Choosing moments to bound the energy of a seven-site cluster with 12 bonds in the Hubbard model

The seven sites have one orbital each, and the 12 bonds are 1–2–3–4–5–6, 1–3, 1–4, 2–4, 2–5, 2–6, 3–7 and 4–6. The Hamiltonian is H = −t Σ hᵢⱼ + U Σ nᵢ↑nᵢ↓, where hᵢⱼ = Σσ (c†ᵢσ cⱼσ + h.c.) hops along a bond. Here t = −1 and U = 12, so energies are in units of |t|.

E₀ is the lowest energy of this finite lattice model with eight electrons. Which of eight families of constraints raise a lower bound on it most?

Bounds are rounded outwards (lower ones down, upper ones up). Unless stated otherwise, gaps and percentages come from the printed numbers.

The one-electron levels are −1.926, −1.341, −1 (twice), 0.161, 1.243 and 3.863, so eight free electrons close a shell below a gap of 1.161, at a total of −10.53. With the interaction, the best determinant found, which breaks spin symmetry with |n↑ − n↓| up to 0.98, gives E₀ ≤ 8.945, and a Lanczos vector of spin 1 over 1225 determinants gives E₀ ≤ 7.675. Their difference, 1.270, serves as the correlation energy.

A ground state makes the matrix ⟨A†B⟩ positive semidefinite for A, B in any list of operators, and has ⟨A†(Σnᵢ − 8)⟩ = 0, so the least ⟨H⟩ under these conditions is a lower bound. The first list has 1, cᵢσ, nᵢ, nᵢ↑nᵢ↓, cᵢ↑cᵢ↓, the spins Sᵢ and their adjoints. Averaging over spin rotations and the four permutations of the sites that preserve H leaves 92 unknown moments, and the bound is 2.000. No state has the optimal moments found. They make site 3 empty, single and double with probabilities p₀ = 0.000, p₁ = 1.000 and p₂ = 0.000, for which Cauchy–Schwarz limits √(⟨h₁₃⟩² + ⟨h₂₃⟩² + ⟨h₃₄⟩² + ⟨h₃₇⟩²) to √(8p₁)(√p₀ + √p₂) = 0.00, yet they have √(0.584² + 0.531² + 0.531² + 1.603²) = 1.86.

At site 1 the equations of motion are
  [c₁↑, H] = c₂↑ + c₃↑ + c₄↑ + 12n₁↓c₁↑,
  [n₁↓c₁↑, H] = 12n₁↓c₁↑ + (n₁↓c₂↑ − S⁻₁c₂↓ + c†₂↓c₁↑c₁↓) + (n₁↓c₃↑ − S⁻₁c₃↓ + c†₃↓c₁↑c₁↓) + (n₁↓c₄↑ − S⁻₁c₄↓ + c†₄↓c₁↑c₁↓).
They suggest some of these eight candidates, each taken together with adjoints, spin-rotated images and i ↔ j:
- Hubbard operators: nᵢ↓cᵢ↑ on the 7 sites
- bond hops: c†ᵢσ cⱼσ′ on the 12 bonds
- spin-dressed electrons: Sᶻᵢcⱼ↑ + S⁻ᵢcⱼ↓ on the 12 bonds
- pair-dressed holes: c†ⱼ↓cᵢ↑cᵢ↓ on the 12 bonds
- spin-3/2 operators: S⁺ᵢcⱼ↓ on the 12 bonds
- distant spin dressings: Sᶻᵢcₖ↑ + S⁻ᵢcₖ↓ on the 7 pairs i, k two bonds apart
- two-site density matrices: ρ ⪰ 0 on the 12 bonds
- stationarity conditions: ⟨[H, A†B]⟩ = 0, true of any eigenstate, for A and B of the form cᵢ↑ or nᵢ↓cᵢ↑

Each round tries every candidate left. The table gives the share of the remaining gap that it closes, and the best is kept. A row ends when its family is kept. We stop after six rounds. Figures for sets whose bounds aren't printed use unrounded values.

candidate | round 1 | round 2 | round 3 | round 4 | round 5 | round 6
Hubbard operators | 75%
bond hops | 67% | 39% | 10% | 9% | 9% | 6%
spin-dressed electrons | 0% | 74%
pair-dressed holes | 40% | 12% | 13% | 19%
spin-3/2 operators | 0% | 0% | 13% | 8% | 1% | 1%
distant spin dressings | 0% | 15% | 16%
two-site density matrices | 44% | 29% | 11% | 10% | 14%
stationarity conditions | 0% | 1% | 1% | 0.1% | 6% | 6%

round | added | moments | largest block | seconds for the kept set | E₀ ≥ | gap/correlation energy
1 | Hubbard operators | 126 | 10 | 0.05 | 6.276 | 110%
2 | spin-dressed electrons | 285 | 22 | 0.08 | 7.308 | 29%
3 | distant spin dressings | 439 | 30 | 0.2 | 7.367 | 24%
4 | pair-dressed holes | 696 | 42 | 0.4 | 7.426 | 20%
5 | two-site density matrices | 696 | 42 | 0.5 | 7.461 | 17%
6 | bond hops | 750 | 42 | 0.5 | 7.474 | 16%

The spin-dressed electrons work together with the Hubbard operators: they raise the bound by under 0.001 in round 1, but by 1.032 in round 2. Once the Hubbard operators are in, the gain from bond hops falls from 3.796 to 0.540. Leaving one family out of the final set multiplies its gap by 6.0 (Hubbard operators), 2.8 (spin-dressed electrons), 1.23 (distant spin dressings), 1.22 (pair-dressed holes), 1.13 (two-site density matrices) and 1.06 (bond hops).

Here are some uncertified moments of the optima found, beside the symmetry-averaged trial state's. Spin correlations are left out where the energy needn't fix them yet.

moment | round 1 | round 2 | round 6 | trial state
⟨n₁⟩ | 1.209 | 1.140 | 1.153 | 1.185
⟨n₂⟩ | 1.144 | 1.194 | 1.182 | 1.123
⟨n₃⟩ | 1.261 | 1.139 | 1.148 | 1.196
⟨n₅⟩ | 1.071 | 1.148 | 1.153 | 1.172
⟨n₇⟩ | 1.099 | 1.037 | 1.029 | 1.030
⟨n₁↑n₁↓⟩ | 0.223 | 0.157 | 0.170 | 0.201
⟨n₂↑n₂↓⟩ | 0.171 | 0.216 | 0.206 | 0.146
⟨n₃↑n₃↓⟩ | 0.278 | 0.162 | 0.170 | 0.216
⟨n₅↑n₅↓⟩ | 0.092 | 0.165 | 0.170 | 0.188
⟨n₇↑n₇↓⟩ | 0.104 | 0.046 | 0.037 | 0.034
⟨h₁₂⟩ | −0.684 | −0.561 | −0.555 | −0.506
⟨h₁₃⟩ | −0.720 | −0.578 | −0.624 | −0.853
⟨h₂₃⟩ | −0.578 | −0.497 | −0.473 | −0.496
⟨h₂₄⟩ | −0.191 | −0.195 | −0.164 | 0.246
⟨h₂₅⟩ | −0.644 | −0.508 | −0.494 | −0.475
⟨S₁·S₂⟩ | – | −0.201 | −0.210 | −0.082
⟨S₁·S₃⟩ | – | −0.213 | −0.215 | −0.402
⟨S₂·S₃⟩ | – | −0.149 | −0.105 | −0.090
⟨S₂·S₄⟩ | – | 0.042 | 0.031 | 0.167

The mean occupations per one-electron orbital, each rounded on its own, are:

level | round 1 | round 2 | round 6 | trial state
−1.926 | 1.995 | 1.792 | 1.764 | 1.789
−1.341 | 1.814 | 1.613 | 1.575 | 1.617
−1.000 | 1.257 | 1.392 | 1.392 | 1.302
0.161 | 0.933 | 0.889 | 0.940 | 1.001
1.243 | 0.578 | 0.581 | 0.587 | 0.575
3.863 | 0.166 | 0.342 | 0.349 | 0.412

With the multipliers checked in interval arithmetic, the families kept give 7.474 ≤ E₀ ≤ 7.675. For other values of U, here is the bracket with the first list and Hubbard operators, and the share of it that one more family closes.

U | −8 | −2 | 1 | 2 | 4 | 8 | 16
E₀ ≤ | −35.560 | −15.866 | −8.173 | −6.037 | −2.432 | 3.020 | 12.045
E₀ ≥ | −36.376 | −16.036 | −8.250 | −6.430 | −3.483 | 1.626 | 10.708
bond hops | 17% | 23% | 44% | 50% | 41% | 39% | 38%
spin-dressed electrons | 22% | 54% | 84% | 86% | 74% | 72% | 75%
pair-dressed holes | 20% | 24% | 21% | 16% | 11% | 11% | 12%
spin-3/2 operators | 0% | 0% | 0% | 0% | 0% | 0% | 0%
distant spin dressings | 2% | 13% | 28% | 18% | 9% | 12% | 16%
two-site density matrices | 13% | 9% | 4% | 17% | 16% | 23% | 33%
stationarity conditions | 0.2% | 2% | 1% | 1% | 1% | 1% | 1%